Model of an ion on its second red and first blue sidebands: which of two sectors lies lower

A doublet (σz = ±1, σ₊ = σ₋† = |↑⟩⟨↓|) couples to an untruncated oscillator a. In units of a's quantum,
H = a†a + 0.1σz + 0.3(a²σ₊ + a†²σ₋) + 0.8(a†σ₊ + aσ₋).
E₁ is the lowest energy among the states that H connects to |0,↓⟩ (no quanta), and E₂ the same for |1,↓⟩. Enclose E₂ − E₁.

Bounds, which may include a small safety margin, are rounded outwards (lower ones down, upper ones up), and pivots are rounded down. Gaps come from the printed numbers.

First sector. a²σ₊ annihilates |0,↓⟩, and a†σ₊ and a†²σ₋ alternately generate |0,↓⟩, |1,↑⟩, |3,↓⟩, |4,↑⟩, |6,↓⟩, …. In this chain d(n) = ⟨n|H|n⟩ and β(n) = ⟨n−1|H|n⟩², counting sites from 0.
|3j,↓⟩: d(2j) = 3j − 0.1, β(2j) = 0.09(3j)(3j−1).
|3j+1,↑⟩: d(2j+1) = (3j+1) + 0.1 = 3j + 1.1, β(2j+1) = 0.64(3j+1).
Thus d = −0.1, 1.1, 2.9, 4.1, 5.9, 7.1, 8.9, 10.1, … and β = 0, 0.64, 0.54, 2.56, 2.7, 4.48, 6.48, 6.4, ….

Second sector. a²σ₊ annihilates |1,↓⟩, and a†σ₊ and a†²σ₋ alternately generate |1,↓⟩, |2,↑⟩, |4,↓⟩, |5,↑⟩, |7,↓⟩, ….
|3j+1,↓⟩: d(2j) = (3j+1) − 0.1 = 3j + 0.9, β(2j) = 0.09(3j+1)(3j).
|3j+2,↑⟩: d(2j+1) = (3j+2) + 0.1 = 3j + 2.1, β(2j+1) = 0.64(3j+2).
Thus d = 0.9, 2.1, 3.9, 5.1, 6.9, 8.1, 9.9, 11.1, … and β = 0, 1.28, 1.08, 3.2, 3.78, 5.12, 8.1, 7.04, ….

In the first sector, ψ = (20, −11, 3, −1) has Σψ² = 531 and Σdψ² = −40 + 133.1 + 26.1 + 4.1 = 123.3, and the links subtract 2(220√0.64 + 33√0.54 + 3√2.56) ≥ 410.09, so ⟨H⟩ ≤ (123.3 − 410.09)/531 ≤ −0.54. For any weight q > 0, a link can lower the energy by at most qψ(n)² + (β/q)ψ(n−1)², by a completed square. So H ≥ diag R, with R(n) = d(n) − q(n) − β(n+1)/q(n+1) and q(0) = 0. In the second sector, q(2j) = 0.8(3j+1) and q(2j+1) = 0.8(3j+2) give, for n ≥ 1,
R(2j) = 3j + 0.9 − 0.8(3j+1) − 0.8 = 0.6j − 0.7,
R(2j+1) = 3j + 2.1 − 0.8(3j+2) − 0.1125(3j+3) = 0.2625j + 0.1625.
Beyond site 3, R(n) ≥ R(4) = 0.5 ≥ x = 0.114, so there the pivots of H − x, eliminated inwards by p(n) = d(n) − x − β(n+1)/p(n+1), are at least q(n). From q(4) = 5.6, rounding down:
p(3): 4.986 − 3.78/5.6 → 4.311
p(2): 3.786 − 3.2/4.311 → 3.043
p(1): 1.986 − 1.08/3.043 → 1.631
p(0): 0.786 − 1.28/1.631 → 0.001
All are positive, so E₂ ≥ 0.114 > −0.54 ≥ E₁.

Conversely, for E₂, ψ = (20, −14, 5, −2) has Σψ² = 625 and Σdψ² = 360 + 411.6 + 97.5 + 20.4 = 889.5, and the links subtract 2(280√1.28 + 70√1.08 + 10√3.2) ≥ 814.83, so ⟨H⟩ ≤ (889.5 − 814.83)/625 ≤ 0.12. For E₁, q(2j) = 0.8(3j) and q(2j+1) = 0.8(3j+1) give
R(2j) = 3j − 0.1 − 0.8(3j) − 0.8 = 0.6j − 0.9,
R(2j+1) = 3j + 1.1 − 0.8(3j+1) − 0.1125(3j+2) = 0.2625j + 0.075.
Beyond site 3, R(n) ≥ R(4) = 0.3 ≥ x = −0.543, and from q(4) = 4.8:
p(3): 4.643 − 2.7/4.8 → 4.08
p(2): 3.443 − 2.56/4.08 → 2.815
p(1): 1.643 − 0.54/2.815 → 1.451
p(0): 0.443 − 0.64/1.451 → 0.001
Hence 0.654 ≤ E₂ − E₁ ≤ 0.12 + 0.543 = 0.663.

With more digits, and the two gaps' sum relative to the splitting of about 0.656:
last site kept | E₁ | E₂ | both gaps/splitting | decided | time
1 | [−0.550, −0.499] | [−0.10, 0.22] | 0.57 | yes | 5 ms
2 | [−0.545, −0.533] | [0.112, 0.137] | 0.056 | yes | 6 ms
3 | [−0.5416, −0.5403] | [0.1148, 0.1184] | 0.0075 | yes | 5 ms
4 | [−0.54131, −0.54117] | [0.11510, 0.11555] | 9.0e-4 | yes | 5 ms
5 | [−0.541280, −0.541265] | [0.115141, 0.115200] | 1.1e-4 | yes | 6 ms
So 0.656406 ≤ E₂ − E₁ ≤ 0.656480 from the last row, against 1 without the coupling. The last row's upper states have ⟨a†a⟩ ≈ 0.286 and ⟨σz⟩ ≈ −0.537, against ⟨a†a⟩ ≈ 1.45 and ⟨σz⟩ ≈ −0.366 (uncertified).

With the couplings scaled by λ:
λ | E₂ − E₁
0.25 | [0.968, 0.969]
0.5 | [0.887, 0.888]
0.75 | [0.780, 0.781]
1 | [0.656, 0.657]
1.25 | [0.518, 0.519]
1.5 | [0.366, 0.367]
2 | [0.0486, 0.0487]